Testing twelve moments of five fermion modes

The c are fermion operators, and n = c†c. Does any state have these means?
  (a) ⟨n₁⟩ = 0.34, ⟨n₂⟩ = 0.24, ⟨n₄⟩ = 0.54, ⟨n₅⟩ = 0.88, ⟨n₁n₄⟩ = 0.24, ⟨n₂n₄⟩ = 0.08, ⟨n₃n₄⟩ = 0.44, ⟨c†₁c₂⟩ = −0.04, ⟨n₄c†₁c₂⟩ = −0.14, ⟨n₅c†₁c₄⟩ = 0.1, ⟨n₅c†₂c₄⟩ = −0.36, ⟨n₅c†₃c₄⟩ = 0
  (b) ⟨n₁⟩ = 0.58, ⟨n₂⟩ = 0.62, ⟨n₄⟩ = 0.8, ⟨n₅⟩ = 0.54, ⟨n₁n₄⟩ = 0.3, ⟨n₂n₄⟩ = 0.2, ⟨n₃n₄⟩ = 0.18, ⟨c†₁c₂⟩ = −0.02, ⟨n₄c†₁c₂⟩ = 0.02, ⟨n₅c†₁c₄⟩ = −0.36, ⟨n₅c†₂c₄⟩ = 0.28, ⟨n₅c†₃c₄⟩ = −0.1
  (c) ⟨n₁⟩ = 0.4, ⟨n₂⟩ = 0.28, ⟨n₄⟩ = 0.52, ⟨n₅⟩ = 0.52, ⟨n₁n₄⟩ = 0.16, ⟨n₂n₄⟩ = 0.16, ⟨n₃n₄⟩ = 0.04, ⟨c†₁c₂⟩ = 0.28, ⟨n₄c†₁c₂⟩ = 0.16, ⟨n₅c†₁c₄⟩ = −0.16, ⟨n₅c†₂c₄⟩ = −0.08, ⟨n₅c†₃c₄⟩ = −0.16
  (d) ⟨n₁⟩ = 0.82, ⟨n₂⟩ = 0.36, ⟨n₄⟩ = 0.6, ⟨n₅⟩ = 0.48, ⟨n₁n₄⟩ = 0.5, ⟨n₂n₄⟩ = 0.28, ⟨n₃n₄⟩ = 0.34, ⟨c†₁c₂⟩ = 0.08, ⟨n₄c†₁c₂⟩ = −0.08, ⟨n₅c†₁c₄⟩ = −0.2, ⟨n₅c†₂c₄⟩ = 0, ⟨n₅c†₃c₄⟩ = −0.08

(a) For A = x₁·c†₃c₄ + x₂·c†₄c₁ + x₃·c†₄c₂ + x₄·n₅ with real x, every state has ⟨A†A⟩ = xᵀMx ≥ 0 (the G condition). Here Mᵢⱼ is the real part of ⟨Oᵢ†Oⱼ⟩, for the operators O in A. The given means are real, so the adjoint of each operator has the same mean:
  M₁₁ = ⟨n₄⟩ − ⟨n₃n₄⟩; M₁₂ = 0; M₁₃ = 0; M₁₄ = ⟨n₅c†₃c₄⟩
  M₂₂ = ⟨n₁⟩ − ⟨n₁n₄⟩; M₂₃ = ⟨c†₁c₂⟩ − ⟨n₄c†₁c₂⟩; M₂₄ = ⟨n₅c†₁c₄⟩
  M₃₃ = ⟨n₂⟩ − ⟨n₂n₄⟩; M₃₄ = ⟨n₅c†₂c₄⟩
  M₄₄ = ⟨n₅⟩
With the given numbers, M = [[0.1, 0, 0, 0], [0, 0.1, 0.1, 0.1], [0, 0.1, 0.16, −0.36], [0, 0.1, −0.36, 0.88]]. No principal 2 × 2 minor is negative. Completing squares,
  50xᵀMx = 5x₁² + 5(x₂ + x₃ + x₄)² + (1/3)(3x₃ − 23x₄)² − (412/3)x₄².

The squared forms are independent, so a negative coefficient makes xᵀMx negative for some x, and no state has these means. For example, A = −n₅ + c†₄c₁ − 2c†₄c₂ demands ⟨n₁⟩ + 4⟨n₂⟩ + ⟨n₅⟩ − 4⟨c†₁c₂⟩ − ⟨n₁n₄⟩ − 4⟨n₂n₄⟩ + 4⟨n₄c†₁c₂⟩ − 2⟨n₅c†₁c₄⟩ + 4⟨n₅c†₂c₄⟩ ≥ 0, but 0.34 + 4·0.24 + 0.88 − 4·(−0.04) − 0.24 − 4·0.08 + 4·(−0.14) − 2·0.1 + 4·(−0.36) = −0.42.

(b) With the given numbers, M = [[0.62, 0, 0, −0.1], [0, 0.28, −0.04, −0.36], [0, −0.04, 0.42, 0.28], [−0.1, −0.36, 0.28, 0.54]]. Completing squares,
  50xᵀMx = (1/31)(31x₁ − 5x₄)² + (2/7)(7x₂ − x₃ − 9x₄)² + (5/203)(29x₃ + 16x₄)² − (2926/899)x₄².

No state has these means: A = 2n₅ + 2c†₄c₁ − c†₄c₂ demands 4⟨n₁⟩ + ⟨n₂⟩ + 4⟨n₅⟩ − 4⟨c†₁c₂⟩ − 4⟨n₁n₄⟩ − ⟨n₂n₄⟩ + 4⟨n₄c†₁c₂⟩ + 8⟨n₅c†₁c₄⟩ − 4⟨n₅c†₂c₄⟩ ≥ 0, but 4·0.58 + 0.62 + 4·0.54 − 4·(−0.02) − 4·0.3 − 0.2 + 4·0.02 + 8·(−0.36) − 4·0.28 = −0.14.

(c) With the given numbers, M = [[0.48, 0, 0, −0.16], [0, 0.24, 0.12, −0.16], [0, 0.12, 0.12, −0.08], [−0.16, −0.16, −0.08, 0.52]]. Completing squares,
  25xᵀMx = (4/3)(3x₁ − x₄)² + (1/3)(3x₂ + 3x₃ − 2x₄)² + (1/3)(3x₂ − 2x₄)² + 9x₄².

No square has a negative coefficient, which proves nothing by itself. But the means are those of |11000⟩ + |10100⟩ − 2|10010⟩ + 2|10001⟩ + |01100⟩ − 2|01010⟩ + |01001⟩ − |00110⟩ + 2|00101⟩ − 2|00011⟩ (created in the order of the modes), of squared norm 25.

(d) With the given numbers, M = [[0.26, 0, 0, −0.08], [0, 0.32, 0.16, −0.2], [0, 0.16, 0.08, 0], [−0.08, −0.2, 0, 0.48]]. Completing squares,
  50xᵀMx = 4(2x₂ + x₃)² + (1/13)(13x₁ − 4x₄)² + (1/962)(−65x₂ + 148x₄)² − (325/74)x₂².

No state has these means: A = n₅ + 2c†₄c₁ − 3c†₄c₂ demands 4⟨n₁⟩ + 9⟨n₂⟩ + ⟨n₅⟩ − 12⟨c†₁c₂⟩ − 4⟨n₁n₄⟩ − 9⟨n₂n₄⟩ + 12⟨n₄c†₁c₂⟩ + 4⟨n₅c†₁c₄⟩ − 6⟨n₅c†₂c₄⟩ ≥ 0, but 4·0.82 + 9·0.36 + 0.48 − 12·0.08 − 4·0.5 − 9·0.28 + 12·(−0.08) + 4·(−0.2) = −0.24.